An angle-dependent inverse-square term in three dimensions

(a) In polar coordinates in three dimensions, let K = −∇² + 16r² + V(θ)/r² with V = 1 − (1/2) cos θ + (1/2) cos²θ − cos³θ (ħ²/2m = 1). Decide whether K is bounded below on states with L_z = 1, and if so enclose its lowest energy E₀ there.
(b) As in (a), with V = 1 − (1/2) cos θ + 4 cos²θ − cos³θ.
(c) As in (a), with V = 1 − (1/2) cos θ + 9 cos²θ − cos³θ.

Bounds are rounded outwards (lower ones down, upper ones up). Gaps and percentages come from the rounded numbers as printed.

(a) Let Λ be the lowest level with L_z = 1 of the angular operator H = L² + V. The radial problem has Λ/r², so by Hardy's inequality K is bounded below in this sector if Λ > −1/4, and not if Λ < −1/4. Writing ψ = f(θ) sin θ e^(iϕ) turns H into −Δ + V on f, where Δf = f″ + 3f′ cot θ, with weight sin³θ, and V gains the constant 2. With c = cos θ ∈ [−1, 1] and the constant 2 included, V = −c³ + c²/2 − c/2 + 3.

For real W(θ), integrating ‖f′ + Wf‖² by parts gives H = A†A + U, with A = d/dθ + W and U = V + div W − W², where div W = W′ + 3W cot θ. As A†A ≥ 0, Λ ≥ inf U, and a number lies under U if the difference can be written with no negative term. With W = (bc² + a) sin θ, U = b²c⁶ + (2ab − b²)c⁴ + (6b − 1)c³ + (a² − 2ab + 1/2)c² + (4a − 2b − 1/2)c + 3 − a², and inf U is largest near a = 0.156 and b = 0.0871. For W = (c²/12 + 1/6) sin θ,
  div W = c³/2 + c/2 and W² = −c⁶/144 − c⁴/48 + 1/36
  U = c⁶/144 + c⁴/48 − c³/2 + c²/2 + 107/36
  U − 107/36 = c⁶/144 + c⁴/48 − c³/2 + c²/2 = c²(1 − c)[(1 − c)[(1/144)(c + 1)² + 5/144] + 31/72] + c²/36 ≥ 0
so Λ ≥ 107/36 > 2.972.

Take f = 1 + c/4, so that f′ = −(1/4) sin θ. Averaging over the normalized measure, ⟨cⁿ⁺²⟩/⟨cⁿ⟩ = (n + 1)/(n + 5) and odd moments vanish, so ⟨c²⟩ = 1/5 and ⟨c⁴⟩ = 3/35. Then
  norm = ⟨c²/16 + c/2 + 1⟩ = 1/80 + 1 = 81/80
  kinetic = ⟨−c²/16 + 1/16⟩ = −1/80 + 1/16 = 1/20
  potential = ⟨−c⁵/16 − 15c⁴/32 − 25c³/32 + 7c²/16 + c + 3⟩ = −9/224 + 7/80 + 3 = 3413/1120
and Λ ≤ (1/20 + 3413/1120)/(81/80) = 3469/1134 < 3.060.

So K is bounded below in this sector. Its Friedrichs extension has E₀ = 8(1 + √(Λ + 1/4)), which increases with Λ: E₀ ≥ 8(1 + √(29/9)) = 8 + 8√29/3 > 22.360 and E₀ ≤ 8(1 + √(7505/2268)) = 8 + 4√52535/63 < 22.553.

So 22.360 ≤ E₀ ≤ 22.553, a gap of 0.86% of E₀ itself. Numerically (uncertified) E₀ ≈ 22.5499. On the same scale the lower bound misses it by 0.84%, and the upper by 0.014%.

(b) With c = cos θ ∈ [−1, 1] and the constant 2 included, V = −c³ + 4c² − c/2 + 3.

With W = (bc + a) sin θ, U = b²c⁴ + (2ab − 1)c³ + (a² − b² + 5b + 4)c² + (−2ab + 4a − 1/2)c − a² − b + 3, and inf U is largest near a = 0.132 and b = −0.612. For W = (3/25 − 3c/5) sin θ,
  div W = −3c² + 12c/25 + 3/5 and W² = −9c⁴/25 + 18c³/125 + 216c²/625 − 18c/125 + 9/625
  U = 9c⁴/25 − 143c³/125 + 409c²/625 + 31c/250 + 2241/625
  U − 179/50 = (1 − c)[(c + 1/10)²(8951/21000 − 9c/25) + (361/840)(c + 53/950)²] ≥ 0
so Λ ≥ 179/50 = 3.58.

Take f = 1 + c/8 − 3c²/8, so that f′ = (3c/4 − 1/8) sin θ. Averaging over the normalized measure, ⟨cⁿ⁺²⟩/⟨cⁿ⟩ = (n + 1)/(n + 5) and odd moments vanish, so ⟨c²⟩ = 1/5, ⟨c⁴⟩ = 3/35 and ⟨c⁶⟩ = 1/21. Then
  norm = ⟨9c⁴/64 − 3c³/32 − 47c²/64 + c/4 + 1⟩ = 27/2240 − 47/320 + 1 = 969/1120
  kinetic = ⟨−9c⁴/16 + 3c³/16 + 35c²/64 − 3c/16 + 1/64⟩ = −27/560 + 7/64 + 1/64 = 43/560
  potential = ⟨−9c⁷/64 + 21c⁶/32 + 37c⁵/128 − 87c⁴/32 + 11c³/128 + 107c²/64 + c/4 + 3⟩ = 1/32 − 261/1120 + 107/320 + 3 = 7017/2240
and Λ ≤ (43/560 + 7017/2240)/(969/1120) = 7189/1938 < 3.710.

So K is bounded below in this sector. Its Friedrichs extension has E₀ = 8(1 + √(Λ + 1/4)), which increases with Λ: E₀ ≥ 8(1 + √(383/100)) = 8 + 4√383/5 > 23.656 and E₀ ≤ 8(1 + √(15347/3876)) < 23.919.

So 23.656 ≤ E₀ ≤ 23.919, a gap of 1.1% of E₀ itself. Numerically (uncertified) E₀ ≈ 23.9125. On the same scale the lower bound misses it by 1.1%, and the upper by 0.027%.

(c) With c = cos θ ∈ [−1, 1] and the constant 2 included, V = −c³ + 9c² − c/2 + 3.

With W = (bc + a) sin θ, U = b²c⁴ + (2ab − 1)c³ + (a² − b² + 5b + 9)c² + (−2ab + 4a − 1/2)c − a² − b + 3, and inf U is largest near a = 0.0956 and b = −1.45. For W = (1/12 − 17c/12) sin θ,
  div W = −85c²/12 + c/3 + 17/12 and W² = −289c⁴/144 + 17c³/72 + 2c² − 17c/72 + 1/144
  U = 289c⁴/144 − 89c³/72 − c²/12 + 5c/72 + 635/144
  U − 1121/256 = (c − 1/2)²[(289/144)(c + 111/578)² + 4099/83232] + c²/16 ≥ 0
so Λ ≥ 1121/256 > 4.3789.

Take f = 1 + c/10 − 3c²/5, so that f′ = (6c/5 − 1/10) sin θ. Averaging over the normalized measure, ⟨cⁿ⁺²⟩/⟨cⁿ⟩ = (n + 1)/(n + 5) and odd moments vanish, so ⟨c²⟩ = 1/5, ⟨c⁴⟩ = 3/35 and ⟨c⁶⟩ = 1/21. Then
  norm = ⟨9c⁴/25 − 3c³/25 − 119c²/100 + c/5 + 1⟩ = 27/875 − 119/500 + 1 = 111/140
  kinetic = ⟨−36c⁴/25 + 6c³/25 + 143c²/100 − 6c/25 + 1/100⟩ = −108/875 + 143/500 + 1/100 = 151/875
  potential = ⟨−9c⁷/25 + 84c⁶/25 − 7c⁵/100 − 977c⁴/100 + 207c³/200 + 533c²/100 + c/10 + 3⟩ = 4/25 − 2931/3500 + 533/500 + 3 = 593/175
and Λ ≤ (151/875 + 593/175)/(111/140) = 12464/2775 < 4.4916.

So K is bounded below in this sector. Its Friedrichs extension has E₀ = 8(1 + √(Λ + 1/4)), which increases with Λ: E₀ ≥ 8(1 + √(1185/256)) = 8 + √1185/2 > 25.2119 and E₀ ≤ 8(1 + √(52631/11100)) < 25.4201.

So 25.2119 ≤ E₀ ≤ 25.4201, a gap of 0.82% of E₀ itself. Numerically (uncertified) E₀ ≈ 25.41273. On the same scale the lower bound misses it by 0.79%, and the upper by 0.029%.